Symmetry sectors of the Hubbard model on a square

The bonds ⟨ij⟩ are 1–2, 1–4, 2–3, 3–4. N electrons hop with amplitude −t, and a doubly occupied site costs U. Enclose the lowest eigenvalue E₀, and find its symmetry, for
  (a) N = 5; t = 1; U = 6
  (b) N = 5; t = 1; U = 4

Bounds are rounded outwards (lower ones down, upper ones up).

(a) Label an empty site 0 and a full one 2, and order the creation operators by site, ↑ before ↓. A symmetry relabels them, and reordering gives a sign. Take Sᶻ = 1/2, which every multiplet has. Split the 24 states by their signs under the site swap (1 2)(3 4) and the site swap (1 3)(2 4). In a sector, the amplitudes of a few configurations fix the rest, and each row below gives Hψ at one of them.

Sector (+ +), on 22↑0, 2↑20, 2↑↑↓, 2↑↓↑, 2↑02, 2↓↑↑: [[11, 1, 0, −1, 0, 1], [1, 12, −1, 0, 1, 1], [0, −1, 5, −1, −1, 0], [−1, 0, −1, 6, 1, −1], [0, 1, −1, 1, 11, 0], [1, 1, 0, −1, 0, 5]]. Its characteristic polynomial is x⁶ − 50x⁵ + 1004x⁴ − 10328x³ + 57260x² − 162152x + 183520 = (x − 10)(x − 4)(x² − 18x + 62)(x² − 18x + 74). The factor x² − 18x + 62 first vanishes at 9 − √19 ≈ 4.64 and x² − 18x + 74 first vanishes at 9 − √7 ≈ 6.35. The lowest root is 4.

Sector (+ −), on 22↑0, 2↑20, 2↑↑↓, 2↑↓↑, 2↑02, 2↓↑↑: [[11, 1, 0, −1, 0, 1], [1, 12, −1, 2, 1, −1], [0, −1, 7, −1, −1, 0], [−1, 2, −1, 6, 1, 1], [0, 1, −1, 1, 13, 0], [1, −1, 0, 1, 0, 5]]. Its polynomial is x⁶ − 54x⁵ + 1172x⁴ − 13032x³ + 77940x² − 236520x + 282528 = (x − 12)(x − 6)(x⁴ − 36x³ + 452x² − 2304x + 3924). At x = 3.51 − u, x⁴ − 36x³ + 452x² − 2304x + 3924 is u⁴ + 21.96u³ + 146.8406u² + 288.55…u + 0.662…, which has no zero for u ≥ 0, and at x = 3.52 it has the other sign, about −2.21. The factor x − 6 vanishes at 6 and x − 12 vanishes at 12. So the lowest root lies between 3.51 and 3.52.

Sector (− +), on 22↑0, 2↑20, 2↑↑↓, 2↑↓↑, 2↑02, 2↓↑↑: [[13, 1, 0, 1, 0, −1], [1, 12, −1, 0, −1, 1], [0, −1, 7, 1, −1, 0], [1, 0, 1, 6, 1, 1], [0, −1, −1, 1, 13, 0], [−1, 1, 0, 1, 0, 7]]. Its polynomial is x⁶ − 58x⁵ + 1364x⁴ − 16600x³ + 109964x² − 375112x + 513856 = (x − 14)(x − 8)(x² − 18x + 62)(x² − 18x + 74). The factor x² − 18x + 62 first vanishes at 9 − √19 ≈ 4.64 and x² − 18x + 74 first vanishes at 9 − √7 ≈ 6.35. The lowest root is 9 − √19 ≈ 4.6411.

Sector (− −), on 22↑0, 2↑20, 2↑↑↓, 2↑↓↑, 2↑02, 2↓↑↑: [[13, 1, 0, 1, 0, −1], [1, 12, −1, 2, −1, −1], [0, −1, 5, 1, −1, 0], [1, 2, 1, 6, 1, −1], [0, −1, −1, 1, 11, 0], [−1, −1, 0, −1, 0, 7]]. Its polynomial is that of (+ −).

So 3.51 ≤ E₀ ≤ 3.52, in sectors (+ −) and (− −). Every level of the other sectors is at least 0.48 higher. A bound from the fully symmetric sector alone would have been false.

(b) Split the 24 states by their signs under the site swap (1 2)(3 4) and the site swap (1 3)(2 4).

Sector (+ +), on 22↑0, 2↑20, 2↑↑↓, 2↑↓↑, 2↑02, 2↓↑↑: [[7, 1, 0, −1, 0, 1], [1, 8, −1, 0, 1, 1], [0, −1, 3, −1, −1, 0], [−1, 0, −1, 4, 1, −1], [0, 1, −1, 1, 7, 0], [1, 1, 0, −1, 0, 3]]. Its polynomial is x⁶ − 32x⁵ + 404x⁴ − 2560x³ + 8544x² − 14208x + 9216 = (x − 8)(x − 6)(x − 4)(x − 2)(x² − 12x + 24). The factor x² − 12x + 24 first vanishes at 6 − 2√3 ≈ 2.54. The lowest root is 2.

Sector (+ −), on 22↑0, 2↑20, 2↑↑↓, 2↑↓↑, 2↑02, 2↓↑↑: [[7, 1, 0, −1, 0, 1], [1, 8, −1, 2, 1, −1], [0, −1, 5, −1, −1, 0], [−1, 2, −1, 4, 1, 1], [0, 1, −1, 1, 9, 0], [1, −1, 0, 1, 0, 3]]. Its polynomial is x⁶ − 36x⁵ + 512x⁴ − 3648x³ + 13520x² − 24000x + 14848 = (x − 8)(x − 4)(x⁴ − 24x³ + 192x² − 576x + 464). At x = 1.24 − u, x⁴ − 24x³ + 192x² − 576x + 464 is u⁴ + 19.04u³ + 111.9456u² + 202.92…u + 1.58…, and at x = 1.25 it is about −0.43. The factor x − 4 vanishes at 4 and x − 8 vanishes at 8. So the lowest root lies between 1.24 and 1.25.

Sector (− +), on 22↑0, 2↑20, 2↑↑↓, 2↑↓↑, 2↑02, 2↓↑↑: [[9, 1, 0, 1, 0, −1], [1, 8, −1, 0, −1, 1], [0, −1, 5, 1, −1, 0], [1, 0, 1, 4, 1, 1], [0, −1, −1, 1, 9, 0], [−1, 1, 0, 1, 0, 5]]. Its polynomial is x⁶ − 40x⁵ + 644x⁴ − 5312x³ + 23520x² − 52608x + 46080 = (x − 10)(x − 8)(x − 6)(x − 4)(x² − 12x + 24). The lowest root is 6 − 2√3 ≈ 2.5359.

Sector (− −), on 22↑0, 2↑20, 2↑↑↓, 2↑↓↑, 2↑02, 2↓↑↑: [[9, 1, 0, 1, 0, −1], [1, 8, −1, 2, −1, −1], [0, −1, 3, 1, −1, 0], [1, 2, 1, 4, 1, −1], [0, −1, −1, 1, 7, 0], [−1, −1, 0, −1, 0, 5]]. Its polynomial is that of (+ −).

So 1.24 ≤ E₀ ≤ 1.25, in sectors (+ −) and (− −). Every level of the other sectors is at least 0.75 higher. A bound from the fully symmetric sector alone would have been false.